Spectral gap of a quantum tree with 13 vertices and twelve wires

The wires are AB, AD, BC, DE, DF, DG, EH, EL, FI, FM of length 1; AJ, BK of length 2. The Hamiltonian is −d²/dx², with ψ continuous and outgoing slopes that add up to zero at each vertex, so λ₁ = 0. Bound the gap λ₂. Then enclose the next levels.

Bounds are rounded outwards (lower ones down, upper ones up). Percentages and ratios come from the printed bounds.

Cutting any wire disconnects the graph, so rearrangement compares it only with an interval of the same length 14 (Nicaise): λ₂ ≥ π²/196 ≥ 0.0503.

From above, take ψ linear on each wire, with A = 3, B = 8, C = 9, D = −4, E = −7, F = −7, G = −4, H = −7, I = −7, J = 4, K = 12, L = −7, M = −7.

wire | ℓ | ∫ψ′² | ∫ψ | ∫ψ²
AB | 1 | 25 | 11/2 | 97/3
AD | 1 | 49 | −1/2 | 13/3
AJ | 2 | 1/2 | 7 | 74/3
BC | 1 | 1 | 17/2 | 217/3
BK | 2 | 8 | 20 | 608/3
DE | 1 | 9 | −11/2 | 31
DF | 1 | 9 | −11/2 | 31
DG | 1 | 0 | −4 | 16
EH | 1 | 0 | −7 | 49
EL | 1 | 0 | −7 | 49
FI | 1 | 0 | −7 | 49
FM | 1 | 0 | −7 | 49
all | 14 | 203/2 | −5/2 | 1831/3

With its mean removed, λ₂ ≤ (203/2)/(1831/3 − (−5/2)²/14) = 17052/102461 ≤ 0.1665.

On all such functions, ∫ψ′² − 0.15∫ψ² has the diagonal (2.3, 2.3, 0.95, 3.8, 2.85, 2.85, 0.95, 0.95, 0.95, 0.4, 0.4, 0.95, 0.95) and the off-diagonals −1.025 for ℓ = 1 and −0.55 for ℓ = 2. Of its pivots 2.30, 1.84, 0.380, 3.06, 2.51, 2.46, 0.498, 0.470, 0.443, −0.023, 5.51, 0.214, 0.131, one is negative, so these functions' gap exceeds 0.15. The rest of a general ψ vanishes at the vertices, adds its energy without a cross term, and costs at least π²/4. By Cauchy–Schwarz, 1/λ₂ ≤ 1/0.15 + 4/π², so λ₂ ≥ 0.1414. Dividing the wires into equal elements, the same two arguments give:

length | nodes | lower | upper | width/upper | time
1 | 15 | 0.1582 | 0.1609 | 1.7% | 1 ms
1/2 | 29 | 0.15857 | 0.15922 | 0.41% | 2 ms
1/4 | 57 | 0.15866 | 0.15883 | 0.11% | 2 ms
1/8 | 113 | 0.158683 | 0.158724 | 0.026% | 7 ms

On a wire of length ℓ, a solution of energy k² is fixed by its end values, which allows an exact count. The number of levels below k² is Σ⌊kℓ/π⌋ plus the number of negative Gaussian pivots of the vertex matrix with diagonal Σ cot kℓ and off-diagonals −1/sin kℓ.

Here every kℓ is below π, so only the pivots count.

k | pivots, A to M | count
0.39835 | 5.73, 4.57, 0.922, 7.59, 6.25, 6.13, 1.21, 1.15, 1.07, −0.217, 4.47, 0.421, 0.00025 | 1
0.39837 | 5.73, 4.57, 0.922, 7.59, 6.25, 6.13, 1.21, 1.15, 1.07, −0.217, 4.47, 0.421, −0.00025 | 2

The count alone gives 0.158682 ≤ λ₂ ≤ 0.158699, and its lower bound is 3.2 times the first one. The elements' best lower bound is sharper, so in all 0.158683 ≤ λ₂ ≤ 0.158699.

The same count encloses the next levels, here beside Friedlander's lower bound (nπ/28)² and the levels ((n − 1)π/14)² of an interval, which are no bound in general.

n | Friedlander | interval | lower | upper
3 | 0.113 | 0.201 | 0.3788 | 0.3789
4 | 0.201 | 0.453 | 0.4179 | 0.4180
5 | 0.314 | 0.806 | 1.068 | 1.070
6 | 0.453 | 1.26 | 1.236 | 1.237
7 | 0.616 | 1.81 | 2.467 | 2.468
8 | 0.805 | 2.47 | 2.467 | 2.468
9 | 1.01 | 3.22 | 2.467 | 2.468
10 | 1.25 | 4.08 | 4.119 | 4.120
11 | 1.52 | 5.04 | 4.441 | 4.443
12 | 1.81 | 6.09 | 6.225 | 6.227